¹⁹⁵Pb in the i13/2–p3/2–f5/2–p1/2 shell model with a Gaussian force

¹⁹⁵Pb is modelled as 13 neutrons outside an inert ¹⁸²Pb core, in the finite basis of the orbits 0i13/2, 2p3/2, 1f5/2 and 2p1/2 at ε = 0, 0.7, 1 and 1.6 MeV. They interact only through the force v exp(−r₁₂²/(0.6 b)²), for oscillator orbitals of length b, with v = −60 MeV in spin singlets and 12 MeV in triplets. Bound the ground-state energy E, the lowest of 498,559 levels.

Bounds are rounded outwards (lower ones down, upper ones up). Gaps come from the printed numbers, and each set of other percentages is rounded to sum to 100%, counting any unlisted rest.

Some diagonal elements of the interaction V, in MeV:
i13/2–i13/2, J = 0, 2, 4, 6, 8, 10, 12: −1.14, −0.36, −0.18, −0.12, −0.08, −0.06, −0.04
i13/2–p3/2, J = 5…8: −0.26, 0.02, −0.09, 0.04
i13/2–f5/2, J = 4…9: 0.08, −0.01, 0.02, −0.09, 0.003, −0.33
p3/2–p3/2, J = 0, 2: −0.85, −0.20
p3/2–f5/2, J = 1…4: 0.09, −0.04, 0.01, −0.29
f5/2–f5/2, J = 0, 2, 4: −0.70, −0.19, −0.07
Between J = 0 pairs in i13/2, p3/2, f5/2, p1/2, V ≈ [−1.14, −0.33, −0.55, −0.24; −0.33, −0.85, −0.37, −0.65; −0.55, −0.37, −0.70, −0.25; −0.24, −0.65, −0.25, −0.39].

Average over all determinants of (i13/2)¹³. Pair counts times means of the unrounded V are 78·(−0.105) for i13/2–i13/2. With Σε = 0, this centroid gives E ≤ −8.19.

H is the sum over 78 pairs of V + (ε₁ + ε₂)/12, whose lowest eigenvalues are at least −1.915 (J = 0⁺), −0.804 (J = 2⁺), −0.746 (J = 0⁺), −0.323 (J = 2⁺) and −0.310 (J = 4⁺). So E ≥ 78·(−1.915) ≥ −149.37. By Sasaki's bound one pair state holds at most (13 − 1)/2 = 6 pairs, so filling the multiplets gives E ≥ 6·(−1.915) + 30·(−0.804) + 6·(−0.746) + 30·(−0.323) + 6·(−0.310) ≥ −51.64.

Minimizing ⟨H⟩ over two-body density matrices that obey necessary conditions gives a lower bound. Coupled to good angular momentum, the matrix has 67 entries. D, Q and G require ⟨O†O⟩ ≥ 0 for O = aa, a†a† and a†a, and T1 and T2 require ⟨O†O + OO†⟩ ≥ 0 for a†a†a† and a†a†a, in blocks labelled by the rank and parity of O. Where a row's optimum clearly violates a block not yet imposed, one is named.
conditions | blocks, largest size | E ≥ | gap | violated eigenvalue | time
D | 15, 6 | −149.37 | 17117% | G(1⁺): −9.4 | 30 ms
DQ | 30, 6 | −146.88 | 16813% | G(1⁺): −5.5 | 50 ms
DG | 35, 9 | −10.04 | 126% | Q(4⁺): −0.16 | 90 ms
DQG | 50, 9 | −10.03 | 124% | T2(9/2⁺): −0.11 | 0.1 s
+T1 | 80, 16 | −10.01 | 122% | T2(3/2⁻): −0.058 | 0.3 s
+T2 | 115, 50 | −9.86 | 104% | – | 1 s
From above, Hartree–Fock (0.1 s) gives −8.19 and diagonalization in the better parity sector (249,283 states, 12 s) gives −9.01. So −9.86 ≤ E ≤ −9.01 MeV, with the lower bound from the +T2 row, whose own certificate isn't printed. Gaps to that upper bound are shares of 0.82 MeV, the trial state's gain below the centroid.

In the trial state, the DQG certificate's squares make up its gap of 1.02 MeV (G 87%, D 13%, Q under 1%). Of its 20 G blocks, these matter most. Listed, from unrounded values, are the lowest eigenvalue at the DQ optimum, the MeV lost if the block is dropped, its squares' value in the trial state, and the main transitions in its leading square.
block | eigenvalue | loss | value | transitions
(1⁺) | −5.50 | 5.8 | 0.14 | 30% p3/2→p3/2, 25% i13/2→i13/2, 18% f5/2→f5/2
(3⁺) | −5.50 | 0.58 | 0.18 | 67% i13/2→i13/2, 12% p3/2→p3/2, 9% f5/2→f5/2
(4⁻) | −5.50 | 0.23 | 0.06 | 89% f5/2→i13/2, 11% i13/2→f5/2
(5⁻) | −5.50 | 0.13 | 0.07 | 54% p3/2→i13/2, 33% f5/2→i13/2, 10% i13/2→p3/2
(9⁺) | −5.50 | 0.072 | 0.06 | 100% i13/2→i13/2
(7⁻) | −5.50 | 0.064 | 0.04 | 42% p1/2→i13/2, 38% f5/2→i13/2, 9% p3/2→i13/2
(6⁻) | −5.50 | 0.054 | 0.04 | 47% p1/2→i13/2, 23% p3/2→i13/2, 19% f5/2→i13/2
(5⁺) | −5.50 | 0.052 | 0.07 | 76% i13/2→i13/2, 24% f5/2→f5/2

The orbits' occupations (uncertified), and the number of pairs in the fullest J = 0 state, with I the total spin:
optimum | i13/2 | p3/2 | f5/2 | p1/2 | pairs | ⟨I²⟩
DQ | 7.00 | 2.00 | 3.00 | 1.00 | 78.00 | −4133.3
DQG | 11.24 | 0.75 | 0.79 | 0.21 | 2.26 | 0.007
+T1 | 11.14 | 0.86 | 0.82 | 0.19 | 2.47 | 0.02
+T2 | 10.91 | 1.01 | 0.91 | 0.18 | 2.68 | 0.2
Hartree–Fock | 13.00 | 0 | 0 | 0 | 0.86 | 48.8
diagonalization | 11.04 | 0.97 | 0.83 | 0.16 | 2.07 | 48.8
The +T2 optimum is still no state, as an odd number of nucleons has ⟨I²⟩ ≥ 3/4.

With ⟨H⟩ ≤ −9.01 added, the last rung proves that the lowest state has, on average, 7.81 to 12.87 nucleons in i13/2, 0.00 to 3.19 in p3/2, 0.00 to 2.99 in f5/2 and 0.00 to 1.18 in p1/2. So i13/2 holds at least 0.13 fewer than the 13 of simple filling.